Quantum energy of scalar vibrations on a three-dimensional net with coordination 4 and 6 at T = 1/10

The infinite net has sites A, B and C in each cell (r₁,r₂,r₃). The bonds are A–B, A–B(1,0,0), A–C(0,1,0), A–C(−1,1,−1), B–C, B–C(−1,0,0), C–C(0,0,1) and their translates, where a bare letter means cell 0. Each site has one displacement u, with mass 1. Bonds have energy ½κ(u − u′)², with κ = 1 on every bond. With ħ and Boltzmann's constant 1, bound W, the excess of the quantum over the classical mean energy per mode.

Bounds are rounded outwards (lower ones down, upper ones up), and the gaps between them come from the printed numbers.

W is the mean of g = T(y coth y − 1), y = 5√x, over the eigenvalues x = ω² of D, the matrix of force constants. As a sum of 2Tx/(x + ν²) over Matsubara frequencies ν, g(x) has derivatives of alternating sign. The absolute entries of D map the site weights (1, 1, 2) to (10, 10, 20), at most 10 times as much, so x ≤ 10.

Summing the squares in a row of Dᵏ gives the diagonal of D²ᵏ.
At A, D²: 4² + 4×1² = 20; D⁴: 20² + 2×10² + 2×8² + 2² + 14×1² = 746; D⁶: 116² + 2×85² + 2×56² + 28² + 2×16² + 8×14² + 2×13² + 2×11² + 12×2² + 30×1² = 37700.
At B, D²: 4² + 4×1² = 20; D⁴: 20² + 2×10² + 2×8² + 2×2² + 12×1² = 748; D⁶: 116² + 2×86² + 2×56² + 2×26² + 2×16² + 2×15² + 4×14² + 4×13² + 10×2² + 34×1² = 38368.
At C, D²: 6² + 6×1² = 42; D⁴: 42² + 2×12² + 4×10² + 2² + 20×1² = 2476; D⁶: 316² + 2×119² + 2×86² + 2×85² + 28² + 2×18² + 4×16² + 2×15² + 10×14² + 2×13² + 14×2² + 32×1² = 162712.

For k = 0, 1, …, the moments mₖ = ⟨xᵏ⟩ begin 1, 14/3, 82/3, 548/3, 3970/3, 30274/3, 238780/3, 642362. The means of (10 − x)xᵏ begin 16/3, 58/3, 272/3, 1510/3, 3142, 21320.

A Gauss, Radau or Lobatto rule replaces the spectrum by a few weighted nodes with the same moments up to order K, fixing none, one or both ends of x's range as nodes. The others are the roots of a polynomial that is orthogonal under the weight which vanishes at those ends. The rule integrates a Hermite interpolant of g, whose remainder has one sign, so rules with a node at 0 give lower bounds and the others upper bounds.
K = 1: Lobatto gives (8/15) g(0) + (7/15) g(10), so W ≥ 0.691.
   Gauss gives g(14/3), so W ≤ 0.981.
K = 2: Radau gives (25/123) g(0) + (98/123) g(41/7), so W ≥ 0.884.
   Radau gives (128/153) g(29/8) + (25/153) g(10) ≈ 0.713 + 0.242, so W ≤ 0.955.
K = 3: Lobatto gives (247/2040) g(0) + 0.776324 g(136/29) + (79/770) g(10) ≈ 0 + 0.76296 + 0.15196, so W ≥ 0.914.
   Gauss, from the roots of 25x² − 248x + 474, gives 0.56175 g(2.5848) + 0.438251 g(7.33521) ≈ 0.39540 + 0.54965, so W ≤ 0.946.
K = 4: Radau, from the roots of 79x² − 887x + 2103, gives (41/701) g(0) + 0.6106 g(3.401) + 0.3309 g(7.827) ≈ 0 + 0.5020 + 0.4298, so W ≥ 0.931.
   Radau, from the roots of 247x² − 2096x + 3399, gives 0.44352 g(2.1835) + 0.504791 g(6.30233) + (369/7139) g(10) ≈ 0.28334 + 0.58315 + 0.07656, so W ≤ 0.944.
K = 5: Lobatto, from the roots of 3399x² − 33997x + 70943, gives 0.04125 g(0) + 0.53419 g(2.9667) + 0.3925 g(7.035) + 0.03203 g(10) ≈ 0 + 0.4066 + 0.4813 + 0.0474, so W ≥ 0.9353.
   Gauss, from the roots of 1107x³ − 16021x² + 65099x − 68100, gives 0.2700 g(1.619) + 0.4921 g(4.608) + 0.2379 g(8.245) ≈ 0.1448 + 0.4790 + 0.3178, so W ≤ 0.9416.
K = 6: Radau, from the roots of 17025x³ − 269619x² + 1261957x − 1665608, gives 0.02171 g(0) + 0.36216 g(2.2410) + 0.4123 g(5.200) + 0.20381 g(8.3961) ≈ 0 + 0.23486 + 0.42886 + 0.27490, so W ≥ 0.9386.
   Radau, from the roots of 43895x³ − 586857x² + 2170511x − 2034124, gives 0.2186 g(1.433) + 0.48544 g(4.1585) + 0.281103 g(7.77844) + 0.01482 g(10) ≈ 0.10898 + 0.44642 + 0.36389 + 0.02195, so W ≤ 0.9413.

Gaps are relative to the last row's midpoint, W ≈ 0.941, and some odd K are skipped.
K | W ≥ | W ≤ | gap/W
6 | 0.9386 | 0.9413 | 0.29%
7 | 0.9393 | 0.9410 | 0.18%
8 | 0.93997 | 0.94082 | 0.090%
10 | 0.94035 | 0.94066 | 0.033%
12 | 0.94047 | 0.94060 | 0.014%
14 | 0.940526 | 0.940577 | 0.0054%
16 | 0.940545 | 0.940566 | 0.0022%
These rules and 16 exact moments took 0.1 s. The Wigner–Kirkwood series begins 35/9 − 1025/27 + 342500/567 − 6203125/567 ≈ −10370, with growing terms. At K = 8, knowing only x ≤ 20 gives W ≤ 0.94089, and having no ceiling W ≤ 0.94093, which multiply the gap by 1.1 and 1.1.

Taking diagonal elements on A alone, with moments 1, 4, 20, 116, 746, 5164, …, bounds its kinetic energy per coordinate: 0.482994 ≤ ⟨p²/2m⟩ ≤ 0.483005, where classically it is 1/20.